OHe⁹⁺ at a bond length of 0.25: bounding the mean distance from the nucleus of charge 2 from both sides by a moment bootstrap

An electron moves around two fixed nuclei on the z axis: A, of charge 8, at z = −0.125, and B, of charge 2, at z = 0.125. Its distances are a from A and b from B. E is the ground-state energy. In atomic units, without the constant Coulomb energy between A and B,
  H = −∇²/2 + V, with V = −8/a − 2/b.
Take it as known from a trial state that E ≤ −39.8701. The trial state's other means are not bounds, however. The task is to bound the mean distance from the nucleus of charge 2 in the exact state, without a basis set.

The configurations are |a − b| ≤ 0.25 ≤ a + b. Let c = (a² + b² − 0.0625)/(2ab), the cosine of the angle between the directions to A and B. The lowest state is unique and has no nodes, so it is a function of a and b. With Δ = ∇²,
  |∇a|² = 1, |∇b|² = 1, ∇a·∇b = c, Δa = 2/a, Δb = 2/b.
The quantity to bound is the mean of O = b. In the trial state, which comes from a large variational calculation, this mean is about 0.291 (computed).

Let ψ be the lowest state, ⟨X⟩ the mean of X with weight |ψ|², and g = ∇ ln ψ. For any function f, ⟨f(H − E)⟩ = 0, which after integrating by parts reads
  ⟨f|g|²/2 + f(V − E) − Δf/4⟩ = 0.
For any vector field Y, integrating by parts gives
  ⟨Y·g + div Y/2⟩ = 0,
where div(h∇v) = ∇h·∇v + hΔv. Here Y and ∇f must stay bounded near the charges, have no jumps, and grow at most like a power, so that no boundary term is left. The bootstrap keeps a few of these identities, forgets that they come from a wave function, and allows any probability distribution of the configuration and of g that satisfies them. The bound is the most extreme mean of any allowed distribution. An identity that this distribution already satisfies can't improve it alone. One that it violates may not either, if other distributions tie with it. To prove a bound, add the identities with multipliers, so that f and Y become sums. Completing the square in g gives
  ⟨f(V − E) − Δf/4 + div Y/2 − |Y|²/(2f)⟩ ≤ 0, provided that f ≥ 0.
As f ≥ 0, this stays true with E raised to −39.8701. Call the function in these brackets U. Then if O + U ≥ C everywhere, ⟨O⟩ ≥ C, and if O − U ≤ C everywhere, ⟨O⟩ ≤ C. “Proved” means that this was verified rigorously for all configurations by Bernstein subdivision. Proved bounds are rounded outwards. Limits are for ε → 0⁺, and a vanishing probability can still add to a mean that is large there. The distributions are rounded, so they meet even the kept identities only to within about 3% of their terms.

Each round scans a list of 27 simple identities (26 for the upper bound) for single additions, taking each f with its matching Y. It also looks for groups, by adding all the identities up to some degree and, if they gain, dropping the least useful in turn. It sets aside additions that gain too little, are numerically doubtful, or would bring more than 6 new identities or 14 in all. Of the rest it keeps the one with the largest estimate of ln(old gap/new gap)/(n + 1), even if another has a better bound. Here n is the number of identities added, and the gap is to the trial state's mean of O. Any other additions shown are picked afterwards, and only if their bounds are worse and don't nearly tie. The tests on the distributions also come afterwards, and play no part in the choice.

First the lower bound. Start with (1), (2) and (3):
  (1) f = 1: ⟨|g|²⟩/2 − 8⟨1/a⟩ − 2⟨1/b⟩ − E = 0.
  (2) Y = ∇a: ⟨∇a·g⟩ + ⟨1/a⟩ = 0.
  (3) Y = ∇b: ⟨∇b·g⟩ + ⟨1/b⟩ = 0.
With f = 0.0011 and Y = 0.009∇a + 0.007∇b, ⟨O⟩ ≥ 0.06 is proved.
The allowed distribution with the smallest ⟨O⟩ is about this one (computed), which no wave function has:
  probability 1 at a = 0.319, b = 0.069 (on the axis, on the side of B), with g = −8.18∇a − 6.36∇b
  probability 11ε at a = ε, b = 0.25 + ε (at A), with g = −8.18∇a − 6.36∇b

Round 1. Some of the candidate identities, tested on this distribution with E = −39.8701:
  (4) f = b: ⟨b|g|²⟩/2 − ⟨1/b⟩/2 − 2 − 8⟨b/a⟩ − E⟨b⟩ = 0.
    Here the left side is 7.3 − 7.2 − 2.0 − 23.7 + 2.8 ≈ −22.8.
  (5) Y = b∇a: ⟨b∇a·g⟩ + ⟨b/a⟩ + ⟨c⟩/2 = 0.
    Here the left side is −1.00 + 2.97 + 0.50 ≈ 2.47.
  (6) f = a²: ⟨a²|g|²⟩/2 − 3/2 − 2⟨a²/b⟩ − 8⟨a⟩ − E⟨a²⟩ = 0.
    Here the left side is 10.8 − 1.5 − 2.9 − 2.6 + 4.1 ≈ 7.9.
  (7) Y = a²∇a: ⟨a²∇a·g⟩ + 2⟨a⟩ = 0.
    Here the left side is −1.48 + 0.64 ≈ −0.84.
  (8) Y = a²∇b: ⟨a²∇b·g⟩ + ⟨a²/b⟩ + ⟨ac⟩ = 0.
    Here the left side is −1.48 + 1.47 + 0.32 ≈ 0.31.
  (9) f = b²: ⟨b²|g|²⟩/2 − 3/2 − 8⟨b²/a⟩ − 2⟨b⟩ − E⟨b²⟩ = 0.
    Here the left side is 0.50 − 1.50 − 5.62 − 0.14 + 0.19 ≈ −6.57.
  (10) Y = b²∇a: ⟨b²∇a·g⟩ + ⟨b²/a⟩ + ⟨bc⟩ = 0.
    Here the left side is −0.069 + 0.702 + 0.069 ≈ 0.702.
  (11) Y = b²∇b: ⟨b²∇b·g⟩ + 2⟨b⟩ = 0.
    Here the left side is −0.069 + 0.138 ≈ 0.069.
  (12) Y = b∇b: ⟨b∇b·g⟩ + 3/2 = 0.
    Here the left side is −1.00 + 1.50 ≈ 0.50.
  (13) f = a: ⟨a|g|²⟩/2 − ⟨1/a⟩/2 − 8 − 2⟨a/b⟩ − E⟨a⟩ = 0.
    Here the left side is 33.7 − 7.1 − 8.0 − 9.2 + 12.7 ≈ 22.1.
  (14) Y = a∇a: ⟨a∇a·g⟩ + 3/2 = 0.
    Here the left side is −4.64 + 1.50 ≈ −3.14.
  (15) Y = a∇b: ⟨a∇b·g⟩ + ⟨a/b⟩ + ⟨c⟩/2 = 0.
    Here the left side is −4.64 + 4.62 + 0.50 ≈ 0.48.
Adding identities to those kept so far would give (computed):
  (6), (7) and (8): ⟨O⟩ ≥ 0.220
  (9), (10) and (11): ⟨O⟩ ≥ 0.147
  (4), (5) and (12): ⟨O⟩ ≥ 0.190
  (13), (14) and (15): ⟨O⟩ ≥ 0.223
  (4), (5) and (14): ⟨O⟩ ≥ 0.238
Keep (4), (5) and (14). Leaving one of them out would give, for example (computed):
  (4) and (5) alone: ⟨O⟩ ≥ 0.177
  (4) and (14) alone: ⟨O⟩ ≥ 0.140
With f = 0.0102 + 0.0192b and Y = (0.045 − 0.04a + 0.3b)∇a + 0.039∇b, ⟨O⟩ ≥ 0.236 is proved.
The allowed distribution with the smallest ⟨O⟩ is about this one (computed), which no wave function has:
  probability 0.52 at a = 0.235, b = 0.095 (on the side of B), with g = −5.33∇a − 3.24∇b
  probability 0.48 at a = 0.082, b = 0.332 (on the axis, on the side of A), with g = −8.53∇a − 2.4∇b
  probability 0.028ε at a = 1/ε, b = 1/ε + 0.25 (far away, on the axis, on the side of A), with g = −13.5∇a

Round 2. Some of the candidate identities, tested on this distribution with E = −39.8701:
  (15) as above.
    Here the left side is −1.23 + 1.40 + 0.25 ≈ 0.42.
  (6) as above.
    Here the left side tends to +∞.
  (7) as above.
    Here the left side tends to −∞.
  (8) as above.
    Here the left side tends to −∞.
  (13) as above.
    Here the left side is 7.36 − 4.03 − 8.00 − 2.81 + 7.56 ≈ 0.08.
Adding identities to those kept so far would give (computed):
  (15): ⟨O⟩ ≥ 0.252
  (13) and (15): ⟨O⟩ ≥ 0.252
  (6), (7) and (8): ⟨O⟩ ≥ 0.264
Keep (6), (7) and (8). Leaving one of them out would give, for example (computed):
  (6) and (7) alone: ⟨O⟩ ≥ 0.241
  (6) and (8) alone: ⟨O⟩ ≥ 0.263
With f = 0.02581 − 0.028b + 0.028a² and Y = (0.193 + 0.05a − 0.17b − 0.3a²)∇a + (0.01 + 0.5a²)∇b, ⟨O⟩ ≥ 0.263 is proved.
The allowed distribution with the smallest ⟨O⟩ is about this one (computed), which no wave function has:
  probability 0.556 at a = 0.187, b = 0.154 (on the side of B), with g = −7.37∇a − 1.2∇b
  probability 0.29 at a = 0.072, b = 0.322 (on the axis, on the side of A), with g = −8.28∇a − 0.74∇b
  probability 0.13 at a = 0.354, b = 0.604 (on the axis, on the side of A), with g = −5.68∇a − 5.86∇b
  probability 0.024 at a = 0.085, b = 0.335 (on the axis, on the side of A), with g = −8.31∇a − 0.82∇b
  probability 0.78ε at a = ε, b = 0.25 + ε (at A), with g = −8∇a − 0.53∇b

Round 3. Some of the candidate identities, tested on this distribution with E = −39.8701:
  (11) as above.
    Here the left side is −0.852 + 0.531 ≈ −0.321.
  (15) as above.
    Here the left side is −0.812 + 0.822 + 0.204 ≈ 0.214.
  (16) f = ab: ⟨ab|g|²⟩/2 − ⟨a/b⟩/2 − ⟨b/a⟩/2 − 2⟨a⟩ − 8⟨b⟩ − ⟨c⟩/2 − E⟨ab⟩ = 0.
    Here the left side is 2.59 − 0.41 − 1.13 − 0.35 − 2.12 − 0.20 + 2.04 ≈ 0.42.
  (17) Y = ab∇a: ⟨ab∇a·g⟩ + 3⟨b⟩/2 + ⟨ac⟩/2 = 0.
    Here the left side is −0.504 + 0.398 + 0.031 ≈ −0.075.
  (18) Y = ab∇b: ⟨ab∇b·g⟩ + 3⟨a⟩/2 + ⟨bc⟩/2 = 0.
    Here the left side is −0.399 + 0.259 + 0.087 ≈ −0.053.
  (10) as above.
    Here the left side is −0.939 + 0.703 + 0.174 ≈ −0.062.
Adding identities to those kept so far would give (computed):
  (11): ⟨O⟩ ≥ 0.2707
  (15): ⟨O⟩ ≥ 0.2768
  (16), (17) and (18): ⟨O⟩ ≥ 0.2748
  (10): ⟨O⟩ ≥ 0.2683
Keep (15). With f = 0.03247 − 0.0247b + 0.008a² and Y = (0.253 + 0.009a − 0.17b − 0.43a²)∇a + (0.0059 + 0.1a + 0.4a²)∇b, ⟨O⟩ ≥ 0.2763 is proved.
The allowed distribution with the smallest ⟨O⟩ is about this one (computed), which no wave function has:
  probability 0.6408 at a = 0.13, b = 0.222 (on the side of A), with g = −7.71∇a − 0.95∇b
  probability 0.19 at a = 0.274, b = 0.524 (on the axis, on the side of A), with g = −6.66∇a − 3.15∇b
  probability 0.093 at a = 0.365, b = 0.115 (on the axis, on the side of B), with g = −5.85∇a − 3.12∇b
  probability 0.074 at a = 0.03, b = 0.28 (on the axis, on the side of A), with g = −8.03∇a − 0.36∇b
  probability 0.002 at a = 0.6, b = 0.7 (on the side of A), with g = 0.85∇a − 11.6∇b
  probability 0.0002 at a = 1.69, b = 1.76 (on the side of A), with g = 106∇a − 111∇b

Round 4. Some of the candidate identities, tested on this distribution with E = −39.8701:
  (13) as above.
    Here the left side is 6.61 − 4.17 − 8.00 − 1.56 + 6.90 ≈ −0.22.
  (18) as above.
    Here the left side is −0.347 + 0.260 + 0.071 ≈ −0.016.
  (16) as above.
    Here the left side is 2.18 − 0.39 − 1.09 − 0.35 − 2.20 − 0.20 + 2.06 ≈ 0.01.
  (17) as above.
    Here the left side is −0.462 + 0.412 + 0.048 ≈ −0.002.
  (9) as above.
    Here the left side is 3.87 − 1.50 − 5.06 − 0.55 + 3.68 ≈ 0.44.
  (10) as above.
    Here the left side is −0.829 + 0.632 + 0.142 ≈ −0.055.
  (11) as above.
    Here the left side is −0.631 + 0.550 ≈ −0.081.
Adding identities to those kept so far would give (computed):
  (13): ⟨O⟩ ≥ 0.2777
  (18): ⟨O⟩ ≥ 0.2786
  (9), (10) and (11): ⟨O⟩ ≥ 0.2802
  (16), (17) and (18): ⟨O⟩ ≥ 0.2840
Keep (16), (17) and (18). Leaving one of them out would give, for example (computed):
  (16) and (17) alone: ⟨O⟩ ≥ 0.2782
  (16) and (18) alone: ⟨O⟩ ≥ 0.2788
With f = 0.04678 − 0.0525b − 0.06a² + 0.084ab and Y = (0.3452 − 0.196a − 0.26b − 0.68a² + ab)∇a + (0.0047 + 0.23a + 0.13a² − 0.4ab)∇b, ⟨O⟩ ≥ 0.2836 is proved.

Now the upper bound. Start with (1), (2) and (3).
No bound is found with these alone, so the search first adds (9), (10) and (11).
With f = 0.0014 + 0.092b² and Y = (0.019 + 0.64b²)∇a + (0.003 + 0.12b²)∇b, ⟨O⟩ ≤ 0.3072 is proved.
The allowed distribution with the largest ⟨O⟩ is about this one (computed), which no wave function has:
  probability 0.64 at a = 0.137, b = 0.285 (on the side of A), with g = −8∇a − 1.4∇b
  probability 0.22 at a = 0.186, b = 0.436 (on the axis, on the side of A), with g = −7.45∇a − 1.4∇b
  probability 0.14 at a = 0.053, b = 0.197 (between A and B, on the side of A), with g = −8.82∇a − 1.5∇b
  probability 0.88ε at a = 0.25 + ε, b = ε (at B), with g = −13.6∇a − 2.1∇b

Round 1. Some of the candidate identities, tested on this distribution with E = −39.8701:
  (12) as above.
    Here the left side is −1.60 + 1.50 ≈ −0.10.
  (13) as above.
    Here the left side is 5.16 − 4.25 − 8.00 − 1.32 + 5.42 ≈ −2.99.
  (5) as above.
    Here the left side is −2.63 + 2.37 + 0.19 ≈ −0.07.
  (4) as above.
    Here the left side is 11.5 − 2.2 − 2.0 − 18.9 + 12.2 ≈ 0.6.
  (14) as above.
    Here the left side is −1.18 + 1.50 ≈ 0.32.
Adding identities to those kept so far would give (computed):
  (12) and (13): ⟨O⟩ ≤ 0.2989
  (5): ⟨O⟩ ≤ 0.3054
  (4), (5) and (12): ⟨O⟩ ≤ 0.3014
  (14): ⟨O⟩ ≤ 0.3033
Keep (12) and (13). Leaving one of them out would give, for example (computed):
  (12) alone: ⟨O⟩ ≤ 0.3041
  (13) alone: ⟨O⟩ ≤ 0.3028
With f = 0.0049 − 0.0016a + 0.0758b² and Y = (0.046 + 0.49b²)∇a + (0.009 − 0.05b + 0.17b²)∇b, ⟨O⟩ ≤ 0.2992 is proved.
The allowed distribution with the largest ⟨O⟩ is about this one (computed), which no wave function has:
  probability 0.602 at a = 0.09, b = 0.237 (on the side of A), with g = −8.16∇a − 0.74∇b
  probability 0.27 at a = 0.183, b = 0.433 (on the axis, on the side of A), with g = −7.33∇a − ∇b
  probability 0.097 at a = 0.65, b = 0.4 (on the axis, on the side of B), with g = −7.78∇a − ∇b
  probability 0.031 at a = 0.289, b = 0.039 (on the axis, on the side of B), with g = −10.3∇a − 1.6∇b

Round 2. Some of the candidate identities, tested on this distribution with E = −39.8701:
  (4) as above.
    Here the left side is 10.5 − 2.1 − 2.0 − 18.3 + 11.9 ≈ 0.0.
  (14) as above.
    Here the left side is −1.52 + 1.50 ≈ −0.02.
  (15) as above.
    Here the left side is −1.13 + 0.73 + 0.21 ≈ −0.19.
  (16) as above.
    Here the left side is 2.17 − 0.37 − 1.14 − 0.35 − 2.40 − 0.21 + 2.38 ≈ 0.08.
  (17) as above.
    Here the left side is −0.509 + 0.449 + 0.062 ≈ 0.002.
  (18) as above.
    Here the left side is −0.418 + 0.263 + 0.081 ≈ −0.074.
  (5) as above.
    Here the left side is −2.50 + 2.29 + 0.21 ≈ 0.00.
  (6) as above.
    Here the left side is 2.24 − 1.50 − 0.42 − 1.40 + 2.29 ≈ 1.21.
  (7) as above.
    Here the left side is −0.506 + 0.351 ≈ −0.155.
  (8) as above.
    Here the left side is −0.471 + 0.210 + 0.124 ≈ −0.137.
Adding identities to those kept so far would give (computed):
  (4), (14), (15), (16), (17) and (18): ⟨O⟩ ≤ 0.2942
  (15): ⟨O⟩ ≤ 0.2984
  (5): no gain (meaning under about 1% of what is left to gain)
  (6), (7) and (8): ⟨O⟩ ≤ 0.2977
Keep (4), (14), (15), (16), (17) and (18). Leaving one of them out would give, for example (computed):
  (4), (14), (15), (16) and (17) alone: ⟨O⟩ ≤ 0.2952
  (4), (14), (15), (16) and (18) alone: ⟨O⟩ ≤ 0.2961
With f = 0.011003 − 0.0297a + 0.006b + 0.089ab + 0.03832b² and Y = (0.0926 − 0.26a + 0.8ab + 0.37b²)∇a + (−0.0001 + 0.086a − 0.004b − 0.16ab + 0.066b²)∇b, ⟨O⟩ ≤ 0.2944 is proved.

Together, 0.2836 ≤ ⟨O⟩ ≤ 0.2944.